The band edge of a layered potential

(a) A particle on the line has H = −d²/dx² + V (ħ²/2m = 1). V is periodic, and each period has layers of widths w = (1, 1, 1/2, 1/2) and heights h = (0, 10, 0, 4). Enclose the bottom E₀ of the spectrum.
(b) As in (a), with h = (0, 10, 3, 4).
(c) As in (a), with h = (0, 10, 8, 4).

Bounds are rounded outwards (lower ones down, upper ones up), the free gap is rounded down, and the rank-one test's sum is rounded up. Percentages come from the rounded numbers as printed.

(a) The bottom belongs to a periodic function, and H ≥ V + W′ − W² for any W. The mean of V is μ = (10 + 2)/3 = 4, an upper bound. With W′ = μ − V, W passes the interfaces at 0, 4, −2, 0, 0 plus a constant, so centring it gives E₀ ≥ 4 − 3² = −5, no better than min V.

On one period −d²/dx² ≥ Δ(1 − |1⟩⟨1|), with Δ ≤ 4π²/(Σw)², the free gap, and |1⟩ the normalized constant. By Cauchy–Schwarz, H ≥ E if E < Δ and Σw/(h + Δ − E) ≤ Σw/Δ. Here 4π²/9 > 13/3 = Δ, and E = 3/2 passes the rank-one test: 6/17 + 6/77 + 3/17 + 3/41 ≤ 0.681 ≤ 9/13. So E₀ ≥ 3/2 = 1.5.

For an upper bound let g be periodic with mean zero and g″ = V − μ, so that ∫Vg = −∫g′². At depth t in each layer, the first-order correction is
  g = 5/6 + 5t/6 − 2t²: ∫g′² = 97/36, ∫g² = 257/540
  g = −1/3 − 19t/6 + 3t²: ∫g′² = 109/36, ∫g² = 241/270
  g = −1/2 + 17t/6 − 2t²: ∫g′² = 133/72, ∫g² = 79/2160
  g = 5/12 + 5t/6: ∫g′² = 25/72, ∫g² = 175/864
In all ∫g′² = 95/12, ∫g² = 463/288 and ∫(V − μ)g² = 119/36. So 1 + (1/2)g gives E₀ ≤ 4 + (−95/16 + 119/144)/(3 + 463/1152) = 9788/3919 < 2.50.

So 1.50 ≤ E₀ ≤ 2.50, a gap of 63% of the depth below V's mean (1.60). Numerically (uncertified) E₀ ≈ 2.397. On the same scale the lower bounds −5.00 and 1.50 miss it by 462% and 56%, and the upper bounds 4.00 and 2.50 by 100% and 6.4%.

(b) The mean of V is μ = (10 + 3/2 + 2)/3 = 9/2, an upper bound. With W′ = μ − V, W passes the interfaces at 0, 9/2, −1, −1/4, 0 plus a constant, so centring it gives E₀ ≥ 9/2 − (11/4)² = −49/16 > −3.07, no better than min V.

Here 4π²/9 > 13/3 = Δ, and E = 2 passes the rank-one test: 3/7 + 3/37 + 3/32 + 3/38 ≤ 0.6824 ≤ 9/13. So E₀ ≥ 2.

At depth t in each layer, the first-order correction is
  g = 7/8 + 29t/24 − 9t²/4: ∫g′² = 1597/576, ∫g² = 2809/4320
  g = −1/6 − 79t/24 + 11t²/4: ∫g′² = 1621/576, ∫g² = 1877/2160
  g = −17/24 + 53t/24 − 3t²/4: ∫g′² = 1963/1152, ∫g² = 8161/138240
  g = 5/24 + 35t/24 − t²/4: ∫g′² = 1027/1152, ∫g² = 23629/138240
In all ∫g′² = 1571/192, ∫g² = 40301/23040 and ∫(V − μ)g² = 9673/5760. So 1 + (1/2)g gives E₀ ≤ 9/2 + (−1571/256 + 9673/23040)/(3 + 40301/92160) < 2.84.

So 2.00 ≤ E₀ ≤ 2.84, a gap of 45% of the depth below V's mean (1.87). Numerically (uncertified) E₀ ≈ 2.633. On the same scale the lower bounds −3.07 and 2.00 miss it by 305% and 34%, and the upper bounds 4.50 and 2.84 by 100% and 11%.

(c) The mean of V is μ = (10 + 4 + 2)/3 = 16/3, an upper bound. With W′ = μ − V, W passes the interfaces at 0, 16/3, 2/3, −2/3, 0 plus a constant, so centring it gives E₀ ≥ 16/3 − 3² = −11/3 > −3.67, no better than min V.

Here 4π²/9 > 13/3 = Δ, and E = 11/5 passes the rank-one test: 15/32 + 15/182 + 15/304 + 15/184 ≤ 0.683 ≤ 9/13. So E₀ ≥ 11/5 = 2.2.

At depth t in each layer, the first-order correction is
  g = 17/18 + 11t/6 − 8t²/3: ∫g′² = 331/108, ∫g² = 563/540
  g = 1/9 − 7t/2 + 7t²/3: ∫g′² = 343/108, ∫g² = 239/270
  g = −19/18 + 7t/6 + 4t²/3: ∫g′² = 379/216, ∫g² = 1073/4320
  g = −5/36 + 5t/2 − 2t²/3: ∫g′² = 511/216, ∫g² = 17/120
In all ∫g′² = 373/36, ∫g² = 10013/4320 and ∫(V − μ)g² = −1549/1620. So 1 + (2/3)g gives E₀ ≤ 16/3 + (−746/81 − 1549/3645)/(3 + 10013/9720) < 2.95.

So 2.20 ≤ E₀ ≤ 2.95, a gap of 30% of the depth below V's mean (2.51). Numerically (uncertified) E₀ ≈ 2.819. On the same scale the lower bounds −3.67 and 2.20 miss it by 259% and 25%, and the upper bounds 5.34 and 2.95 by 100% and 5.2%.